A donor in a parabolic dot

The confinement has ω_x = 0.1, ω_y = 0.5 and ω_z = 1. In effective atomic units and without spin, H = ½p² + 0.005x² + 0.125y² + ½z² − 1/r. Enclose E, the lowest level with even parity under x → −x, even parity under y → −y and odd parity under z → −z, in the 3D continuum.

Bounds, including intermediate ones, are rounded outwards (lower ones down, upper ones up). Gaps and percentages come from the printed numbers.

Expanded, H = H₀ − 1/r with H₀ = ½p² + 0.005x² + 0.125y² + ½z². Its normal modes have Ω = 0.1 along x; Ω = 0.5 along y; Ω = 1 along z, with one quantum of 1 for the odd parity. So its spectrum in the sector starts at E₀ = 1.8.

Dropping the harmonic terms leaves the Coulomb level n = 2, so E ≥ −1/8. Giving 0.165p² to the attraction puts its level n = 2 at −0.125/0.33. Then H₀ − 0.165p² starts at 1.8·√0.67 ≥ 1.4733. Together, E ≥ 1.0945. From above, the trial function r e^(−λr) with nℓ, abs(m) = 2p, 0 has ⟨H⟩ = 0.5λ² − 0.5λ + 2.445/λ², and λ = 1.6 gives E ≤ 1.4351.

To prove E ≥ ε, show that H − ε has no negative eigenvalue. For a share t of the kinetic energy, write H − ε = [t(p² + λ²)/2 − 1/r] + W. The bracket is diagonal in the Sturmians, which are Coulomb functions with the common exponent λ and ⟨1/r⟩ = 1. Its entries are tλn − 1, with n = radial nodes + ℓ + 1, so only the first few are negative. If W ≥ 0, then W ≥ WP(PWP)⁻¹PW for any projector P (Aronszajn), and with P on a few Sturmians that leaves a finite matrix. For one function φ, with w = ⟨s, Wφ⟩ on each Sturmian s, the determinant changes sign, so that one negative eigenvalue is lifted, if ⟨φ, Wφ⟩ + Σw²/(tλn − 1) < 0. Sturmians left out of a table have w = 0.

Take t = 0.25, λ = 1.8 and ε = 1.153. Then H₀ − 0.125p² starts at 1.8·√0.75 ≥ 1.5588. That is at least ε + tλ²/2 = 1.558, so W ≥ 0. For the single Sturmian φ with nℓ, abs(m) = 2p, 0,
  Wφ = [2.7/r − 2.773 + 0.005x² + 0.125y² + ½z²]φ.
The table has each operator's element between s and φ at λ = 1. By scaling, w is their sum with the weights −2.773/1.8 ≈ −1.5406, 0.005/1.8³ ≈ 8.5734e-4, 0.125/1.8³ ≈ 0.021433 and 0.5/1.8³ ≈ 0.085734, plus 2.7 for s = φ.
s (nℓ, abs(m)) | overlap | x² | y² | z² | w | tλn − 1 | w²/(tλn − 1)
2p, 0 | 2 | 3 | 3 | 9 | 0.4573 | −0.1 | −2.091
3p, 0 | −1 | −9/2 | −9/2 | −27/2 | 0.2829 | 0.35 | 0.2287
4p, 0 | 0 | 9√10/10 | 9√10/10 | 27√10/10 | 0.7954 | 0.8 | 0.7908
4f, 2 | 0 | 2√6 | −2√6 | 0 | −0.1008 | 0.8 | 0.01270
4f, 0 | 0 | −6√10/5 | −6√10/5 | 12√10/5 | 0.5661 | 0.8 | 0.4006
5p, 0 | 0 | −3√5/10 | −3√5/10 | −9√5/10 | −0.1875 | 1.25 | 0.02813
5f, 2 | 0 | −√3 | √3 | 0 | 0.03564 | 1.25 | 0.0010
5f, 0 | 0 | 3√5/5 | 3√5/5 | −6√5/5 | −0.2001 | 1.25 | 0.03203
The last column and ⟨φ, Wφ⟩ = 0.4573 add up to −0.14 < 0. That lifts the bracket's only negative entry, so E ≥ 1.153.

A mixture φ = Σ c·s does better, at t = 0.24, λ = 1.8 and ε = 1.171. Then H₀ − 0.12p² starts at 1.8·√0.76 ≥ 1.5692. That covers ε + tλ²/2 = 1.5598. With ⟨X⟩ for ⟨s, Xφ⟩ at λ = 1.8,
  w = ⟨s, Wφ⟩ = 1.368·n·c − 2.791⟨1⟩ + 0.005⟨x²⟩ + 0.125⟨y²⟩ + 0.5⟨z²⟩.
s (nℓ, abs(m)) | c | ⟨1⟩ | ⟨x²⟩ | ⟨y²⟩ | ⟨z²⟩ | w | tλn − 1 | w²/(tλn − 1)
2p, 0 | 15 | 17.7778 | 9.42193 | 9.42193 | 25.0124 | 5.1532 | −0.136 | −195.26
3p, 0 | −2 | −10.78826 | −14.87596 | −14.87596 | −36.49444 | 1.7209 | 0.296 | 10.005
4p, 0 | −1 | −0.46540 | 9.1137 | 9.1137 | 17.053 | 5.5382 | 0.728 | 42.131
4f, 2 | 0 | 0 | 16.800 | −16.800 | 0 | −2.0160 | 0.728 | 5.5828
4f, 0 | −1 | −2.22222 | −14.7282 | −14.7282 | 14.0242 | 5.8277 | 0.728 | 46.651
5p, 0 | 0 | 1.17851 | −0.484820 | −0.484820 | 5.82030 | −0.44210 | 1.16 | 0.168
5f, 2 | 0 | 0 | −6.2648 | 6.2648 | 0 | 0.75178 | 1.16 | 0.487
5f, 0 | 0 | 0.78567 | 6.6714 | 6.6714 | 3.0254 | 0.18718 | 1.16 | 0.0302
6p, 0 | 0 | 0 | −1.7285 | −1.7285 | −7.9351 | −4.1923 | 1.592 | 11.040
6f, 2 | 0 | 0 | −1.3963 | 1.3963 | 0 | 0.16756 | 1.592 | 0.0176
6f, 0 | 0 | 0 | 0.22426 | 0.22426 | −8.1646 | −4.0531 | 1.592 | 10.319
6h, 2 | 0 | 0 | −2.9699 | 2.9699 | 0 | 0.35639 | 1.592 | 0.0798
6h, 0 | 0 | 0 | 2.8983 | 2.8983 | −5.7967 | −2.5216 | 1.592 | 3.9940
7p, 0 | 0 | 0 | 0.52170 | 0.52170 | 1.9999 | 1.0678 | 2.024 | 0.563
7f, 2 | 0 | 0 | 0.84872 | −0.84872 | 0 | −0.10185 | 2.024 | 0.00513
7f, 0 | 0 | 0 | −0.50089 | −0.50089 | 2.4105 | 1.1401 | 2.024 | 0.64221
7h, 2 | 0 | 0 | 0.85734 | −0.85734 | 0 | −0.10288 | 2.024 | 0.00523
7h, 0 | 0 | 0 | −0.836677 | −0.836677 | 1.67335 | 0.72791 | 2.024 | 0.262
Here Σ cw = 62.49 and the last column sums to −63.28. Their total is negative, so E ≥ 1.171.

Now P takes all Sturmians with n ≤ N. The upper bound is Rayleigh–Ritz's in the same shells, with its own λ, and both are checked in interval arithmetic.
N | functions | λ | t | lower | upper | gap/binding | seconds, given λ
2 | 1 | 1.9 | 0.232 | 1.158 | 1.44 | 0.47 | 0.02
3 | 2 | 2.5 | 0.155 | 1.167 | 1.34 | 0.29 | 0.01
4 | 5 | 2 | 0.208 | 1.184 | 1.234 | 0.083 | 0.01
6 | 14 | 2 | 0.205 | 1.1926 | 1.2054 | 0.021 | 0.02
8 | 30 | 2.5 | 0.148 | 1.1984 | 1.2007 | 0.0038 | 0.02
11 | 70 | 3 | 0.1106 | 1.19938 | 1.19963 | 4.2e-4 | 0.05
15 | 168 | 2.5 | 0.1478 | 1.1994799 | 1.1994918 | 2.0e-5 | 0.3
21 | 440 | 3 | 0.1106 | 1.19948588 | 1.19948617 | 4.8e-7 | 2
The binding energy obeys 0.60051383 ≤ E₀ − E ≤ 0.60051412, and relative gaps use its lower end. The earlier lower bounds fall short of the best upper one by 221% (free atom), 17% (shared kinetic energy), 7.7% (one-function projection) and 4.7% (mixture). For a host like InAs (mass 0.023, permittivity 15) the energy unit is 2.78 meV, so this level lies about 1.67 meV below E₀.

Keeping only the lowest angular momenta, at N = 15 and the same λ, with t searched afresh:
max ℓ | its weight in ψ at N = 21 (uncertified) | lower | upper
1 | 0.9034 | 1.178 | 1.31
3 | 0.0857 | 1.1953 | 1.216
5 | 0.0094 | 1.19864 | 1.2026
7 | 0.0012 | 1.19932 | 1.20011
9 | 1.8e-4 | 1.199444 | 1.19962

The best Ritz function's moments (uncertified), with the first trial's in brackets, are ⟨1/r⟩ ≈ 0.685 (0.800), ⟨x²⟩ ≈ 1.33 (0.586), ⟨y²⟩ ≈ 0.752 (0.586) and ⟨z²⟩ ≈ 1.34 (1.76).

Varying a factor on the confining frequencies:
factor | E₀ | binding at least | at most
0.3 | 0.54 | 0.36456 | 0.36457
0.7 | 1.26 | 0.51596 | 0.51597
1 | 1.8 | 0.60051 | 0.60052
1.4 | 2.52 | 0.69463 | 0.69464

The sector's lowest level of H + gz² is concave in g, and its slope is the mean ⟨z²⟩. So the chords between lower bounds at ±g and E ≤ 1.19948617 enclose that mean.
g | lower at g | lower at −g | mean ≥ | ≤
0.002 | 1.20216534 | 1.19680146 | 1.3395 | 1.3424
0.0001 | 1.19961997 | 1.19935168 | 1.3380 | 1.3449
0.00002 | 1.19951270 | 1.19945896 | 1.326 | 1.361